Exactly solvable pieces for the spin-1/2 Heisenberg model on the bond-decorated Shastry–Sutherland lattice, J = (−2/3, −1, 2/3)

Spins 1/2 sit on the infinite Shastry–Sutherland lattice with an extra site on every bond. Its 2D cell has 14 sites (A1 to A4, B1 to B8, C1, C2), and B6(0,−1) is B6 shifted by (0,−1) cells. Each cell's 20 bonds form three symmetry classes:
class 1, J₁ = −2/3: A1–B3, A1–B4, A2–B2, A2–B5, A3–B6(0,−1), A3–B8, A4–B1, A4–B7 (making three-site paths)
class 2, J₂ = −1: A1–B1, A1–B2, A2–B4(1,0), A2–B6, A3–B5, A3–B7, A4–B3(0,−1), A4–B8(−1,0) (making three-site paths)
class 3, J₃ = 2/3: A1–C1, A2–C2, A3–C1(1,−1), A4–C2 (making three-site paths)
H = Σ J Sᵢ·Sⱼ counts each bond once, with ħ = 1. Bound the ground-state energy per site, e.

Decimal bounds are rounded outwards (lower ones down, upper ones up). Gaps and percentages come from the printed numbers.

Let cₖ be the mean of ⟨S·S⟩ over class k. The classes have 4/7, 4/7 and 2/7 bonds per site, so e = −(8/21)c₁ − (4/7)c₂ + (4/21)c₃. An operator inequality on a small piece, averaged over its symmetry copies, constrains c₁, c₂ and c₃ in any state. Minimizing e under such constraints gives a lower bound. A piece's sites are numbered as listed, and a sum of spins shares its letter with its quantum number.

Single bonds allow −3/4 ≤ c₁, c₂, c₃ ≤ 1/4, so e ≥ −8/21, with the optimum c = (1/4, 1/4, −3/4).

Stars.
(a) On the two-arm star {C1, A1, A3(−1,1)}, K = S₂+S₃ and T = S₁+K give S₁·K = (1/2)T(T+1) − (1/2)K(K+1) − 3/8, with minimum −1 at (K, T) = (1, 1/2) (next 0 at (0, 1/2), then 1/2 at (1, 3/2)). Its two bonds of class 3 give 2c₃ ≥ −1, which the last optimum's −3/2 violates.
By c₁ ≤ 1/4, c₂ ≤ 1/4 and (a), e = (8/21)(−c₁) + (4/7)(−c₂) + (2/21)(2c₃) ≥ −2/21 − 1/7 − 2/21 = −1/3, now at c = (1/4, 1/4, −1/2).

Trial states give upper bounds.
Put C1 and C2 down and A1, A2, A3, A4, B1, B2, B3, B4, B5, B6, B7 and B8 up in every cell. Then 0 of 8, 0 of 8 and 4 of 4 bonds are antiparallel, so c = (1/4, 1/4, −1/4) and e ≤ −2/7 < −0.2857.
On each antiparallel bond, with i up and j down, now apply exp(−2iθ SˣᵢSʸⱼ), and write s = sin θ, u = cos θ. These gates commute, and a partner of spin S shortens a site's mean spin by u^(2S). Summing 2S over a site's partners gives m = 1 (A1, A2, A3, A4), 0 (B1, B2, B3, B4, B5, B6, B7, B8) and 2 (C1, C2). With g = uᵐ⁻¹, a gated bond's ⟨S·S⟩ is multiplied by gᵢgⱼ + s(gᵢ + gⱼ), and any other's by u^(2S) for each partner that its ends don't share:
  c₁ = (1/4)u
  c₂ = (1/4)u
  c₃ = −(1/4)u − (1/4)s − (1/4)su
At s = 0.3, c ≈ (0.2385, 0.2385, −0.3850) and e ≤ −0.3004.

Each row keeps the pieces above it, except in the last column. Gaps run from the exact fractions above to the −0.3004 of the gated state, relative to its magnitude.
pieces added | inequalities kept for these pieces (the strongest for each left side) | e ≥ | gap | e ≥ from these and single bonds
single bonds | 6 | −0.3810 | 27% | −0.3810
stars | 14 | −0.3334 | 11% | −0.3334
Of the inequalities kept in all rows together, 13 aren't printed above, as no bound in the table needs them.

So −0.3334 ≤ e ≤ −0.3004. The gated state leaves slack 0.0115 in c₁ ≤ 1/4, 0.0115 in c₂ ≤ 1/4 and 0.2300 in (a). Multiplied by 8/21, 4/7 and 2/21, that is 13%, 20% and 66% of the gap of 0.0330 (99% in all, owing to rounding). With e ≤ −0.3004, the inequalities above force c₁ ≥ 0.163; c₂ ≥ 0.192; −0.500 ≤ c₃ ≤ −0.327. Separable pairs have c₃ ≥ −1/4, so there are entangled bonds in class 3.